12 repelling beads joined by 15 springs

Classical beads a to l move in three dimensions. Each of the springs ab, ai, ak, bc, cd, de, dl, ef, fg, gh, gj, hi, jk, jl, kl has the energy r²/2, and each of the 66 pairs of beads adds 1/r², r being their distance. Springs can cross. Enclose the lowest energy E₀.

Bounds are rounded outwards (lower ones down, upper ones up), the best c down, and energies in other dimensions up. Gaps come from the printed bounds.

For any w > 0, 1/r² ≥ m(w) − wr²/2 with m = √(2w), and equality at w = 2/r⁴. Giving each pair a weight w leaves Σ m(w) plus a quadratic form in the positions, with the matrix Ω = L − L(w), where L is the springs' graph Laplacian and L(w) that of the weights. So Ω ⪰ 0 proves E₀ ≥ Σ m(w).

Equal weights. The degrees are 3, 2, 2, 3, 2, 2, 3, 2, 2, 3, 3, 3, and det(λ − L) = λ(λ − 1)(λ − 3)(λ − 4)(λ⁴ − 11λ³ + 40λ² − 54λ + 21)². Its lowest nonzero root, 0.647157, must cover the eigenvalue 12w of L(w), so w = 0.05392 (rounded down) and E₀ ≥ 21.67.

Paths. There are 15, 21, 21, 9 pairs at graph distances D = 1, 2, 3, 4. Try w = c/D⁴. By Cauchy–Schwarz a pair's r² is at most D times the sum of r² along a shortest path, so it loads each spring there by c/D³, shared equally among such paths. The loads, divided by c, are
ak dl gj: 1 + 4/8 + 5/27 + 2/64 = 1.7164
ab ai cd de fg gh: 1 + 3/8 + (9/2)/27 + 3/64 = 1.5885
bc ef hi: 1 + 2/8 + (7/2)/27 + 3/64 = 1.4265
jk jl kl: 1 + 2/8 + (7/2)/27 + 1/64 = 1.3953
Loads up to 1 keep Ω ⪰ 0, so c ≈ 0.5826. The unrounded c gives m ≈ 1.0794, 0.2699, 0.1199, 0.0675 and E₀ ≥ 24.98. Testing Ω directly allows c = 0.7209, for 27.79.

Free weights. E is convex in the Gram matrix of the beads, so its minimum in 11 dimensions is easy to find, and its unrounded distances give the best w, here rounded down.
pairs | D | r | w | m
ab ai cd de fg gh | 1 | 1.416 | 0.497 | 0.9970
ak dl gj | 1 | 1.440 | 0.465 | 0.9644
bc ef hi | 1 | 1.362 | 0.581 | 1.0780
jk jl kl | 1 | 1.302 | 0.695 | 1.1790
ac ah bd df eg gi | 2 | 2.435 | 0.0568 | 0.3370
aj al dj dk gk gl | 2 | 2.414 | 0.0589 | 0.3432
bi ce fh | 2 | 2.612 | 0.0429 | 0.2929
bk cl el fj hj ik | 2 | 2.245 | 0.0786 | 0.3965
ad ag dg | 3 | 2.882 | 0.0289 | 0.2404
be bh cf ci eh fi | 3 | 3.498 | 0.0133 | 0.1631
bj cj ek fk hl il | 3 | 3.196 | 0.0191 | 0.1954
bl ck ej fl hk ij | 3 | 2.611 | 0.043 | 0.2933
ae af bg cg dh di | 4 | 3.669 | 0.011 | 0.1483
bf ch ei | 4 | 3.974 | 0.00801 | 0.1266
Ω has the diagonal 1.23, 0.636, 0.636, 1.23, 0.636, 0.636, 1.23, 0.636, 0.636, 0.746, 0.746, 0.746, and exact elimination finds only the positive pivots 1.23, 0.430, 0.269, 0.495, 0.283, 0.191, 0.391, 0.244, 0.002, 0.01, 0.008. So E₀ ≥ 28.886. Weights of 14 digits (0.01 s) give 28.903796, and with the best of 150 descents in 3D,
28.903796 ≤ E₀ ≤ 28.903797.

Relative to the upper bound, the gap is 25% with equal weights, 14% with paths, 3.9% with the best c and under 0.0001% with free weights. The relaxed optimum spans 3 dimensions (numerically), with Σx² = 17.2, 17.2, 5.43 along its principal axes. The best energies found in 1D (64.9550) and in 2D (29.7224) obey the same bound.